A donor in a flat parabolic wire and a perpendicular magnetic field

The confinement has ω_x = 1, and B = 4 lies along z. In effective atomic units and without spin, H = ½(p + A)² + ½x² − 1/r, with A = (0, 4x). Enclose E, the second level with odd parity under (x, y) → (−x, −y), in the 2D continuum.

Bounds, including intermediate ones, are rounded outwards (lower ones down, upper ones up). Gaps and percentages come from the printed numbers.

Expanded, H = H₀ − 1/r with H₀ = ½p² + 8.5x² + 4x p_y. Its normal modes have Ω⁴ − 17Ω² = 0, or Ω = 0 and 4.123. So its spectrum in the sector starts at E₀ ≈ 2.062.

Giving 0.027p² to the attraction puts its level n = 3/2 at −(2/9)/0.054. Then H₀ − 0.027p² has Ω⁴ − 16.082Ω² = 0, or Ω = 0 and 4.0102, so it's at least 2.0051. Together, E ≥ −2.1102.

To prove E ≥ ε, show that H − ε has at most one negative eigenvalue. For a share t of the kinetic energy, write H − ε = [t(p² + λ²)/2 − 1/r] + W. The bracket is diagonal in the Sturmians, which are Coulomb functions with the common exponent λ and ⟨1/r⟩ = 1. Its entries are tλn − 1, with n = radial nodes + |m| + ½, so only the first few are negative. If W ≥ 0, then W ≥ WP(PWP)⁻¹PW for any projector P (Aronszajn), and with P on a few Sturmians that leaves a finite matrix. For one function φ, with w = ⟨s, Wφ⟩ on each Sturmian s, the determinant changes sign, so that one negative eigenvalue is lifted, if ⟨φ, Wφ⟩ + Σw²/(tλn − 1) < 0. Sturmians left out of a table have w = 0.

Take t = 0.045, λ = 10 and ε = −0.3. Then H₀ − 0.0225p² has Ω⁴ − 16.235Ω² = 0, or Ω = 0 and 4.0293, so it's at least 2.0146. That is at least ε + tλ²/2 = 1.95, so W ≥ 0. For the single Sturmian φ with n, m = 3/2, 1,
  Wφ = [14.325/r − 49.7 + 8.5x² + 4x p_y]φ.
The table has each operator's element between s and φ at λ = 1. By scaling, w is their sum with the weights −49.7/10 = −4.97, 8.5/10³ = 0.0085 and 4/10 = 0.4, plus 14.325 for s = φ.
s (n, m) | overlap | x² | x p_y | w | tλn − 1 | w²/(tλn − 1)
3/2, 1 | 3/2 | 15/4 | 3/4 | 7.202 | −0.325 | −159.6
3/2, −1 | 0 | 15/8 | 0 | 0.01594 | −0.325 | −7.8e-4
5/2, 1 | −√3/2 | −15√3/4 | −√3/4 | 4.076 | 0.125 | 132.9
5/2, −1 | 0 | −15√3/8 | √3/4 | 0.1456 | 0.125 | 0.1696
7/2, 1 | 0 | 15√6/8 | 0 | 0.03904 | 0.575 | 0.0027
7/2, −1 | 0 | 15√6/16 | −√6/8 | −0.1030 | 0.575 | 0.018
7/2, 3 | 0 | 21√10/16 | 3√10/8 | 0.5096 | 0.575 | 0.4516
9/2, 1 | 0 | −3√10/8 | 0 | −0.01008 | 1.025 | 9.9e-5
9/2, −1 | 0 | −3√10/16 | 0 | −0.005040 | 1.025 | 2.5e-5
9/2, 3 | 0 | −3√70/16 | 0 | −0.01333 | 1.025 | 1.7e-4
The last column and ⟨φ, Wφ⟩ = 7.202 add up to −19 < 0. That lifts one of the two negative eigenvalues, so E ≥ −0.3.

Now P takes all Sturmians with n ≤ N. The upper bound is Rayleigh–Ritz's in the same shells, with its own λ, and both are checked in interval arithmetic.
N | functions | λ | t | lower | upper | gap/binding | seconds, given λ
3/2 | 2 | 9 | 0.05 | −0.1 | 7.2 | 13 | 0.01
5/2 | 4 | 6 | 0.055 | 1.01 | 6.8 | 10 | 0.01
7/2 | 8 | 5 | 0.052 | 1.35 | 3.0 | 2.9 | 0.01
11/2 | 18 | 5 | 0.046 | 1.438 | 2.06 | 1.1 | 0.01
15/2 | 32 | 5 | 0.0445 | 1.458 | 1.71 | 0.45 | 0.02
21/2 | 60 | 5 | 0.044 | 1.465 | 1.543 | 0.14 | 0.02
29/2 | 112 | 5 | 0.043 | 1.479 | 1.5030 | 0.043 | 0.03
41/2 | 220 | 6 | 0.0298 | 1.4940 | 1.49811 | 0.0073 | 0.2
57/2 | 420 | 8 | 0.017 | 1.497844 | 1.4979264 | 1.5e-4 | 0.3
73/2 | 684 | 8 | 0.017 | 1.49792436 | 1.49792516 | 1.4e-6 | 0.8
With E₀ ≈ 2.061552813, the binding energy obeys 0.56362765 ≤ E₀ − E ≤ 0.56362846, and relative gaps use its lower end. The earlier lower bounds fall short of the best upper one by 640% (shared kinetic energy) and 319% (one-function projection).

Keeping only the lowest angular momenta, at N = 41/2 and the same λ, with t searched afresh:
max abs(m) | its weight in ψ at N = 73/2 (uncertified) | lower | upper
1 | 0.4874 | 1.07 | 5.5
3 | 0.4393 | 1.39 | 2.01
5 | 0.0549 | 1.433 | 1.65
7 | 0.0132 | 1.463 | 1.559
9 | 0.0036 | 1.478 | 1.523

The best Ritz function's moments (uncertified) are ⟨1/r⟩ ≈ 0.733, ⟨x²⟩ ≈ 0.399, ⟨y²⟩ ≈ 2.11 and ⟨L_z⟩ ≈ −0.863.

Other levels, bounded the same way:
sector | level | lower | upper | level − E ≥ | ≤
even m | 1 | −1.40608 | −1.40599 | −2.90401 | −2.90391
odd m | 1 | 0.85643 | 0.85644 | −0.64150 | −0.64148

Varying B:
B | E₀ | binding at least | at most
1.4 | 0.8602 | 0.2235 | 0.2251
2.8 | 1.487 | 0.41260 | 0.41343
4 | 2.062 | 0.56362 | 0.56363
5.6 | 2.844 | 0.73899 | 0.73904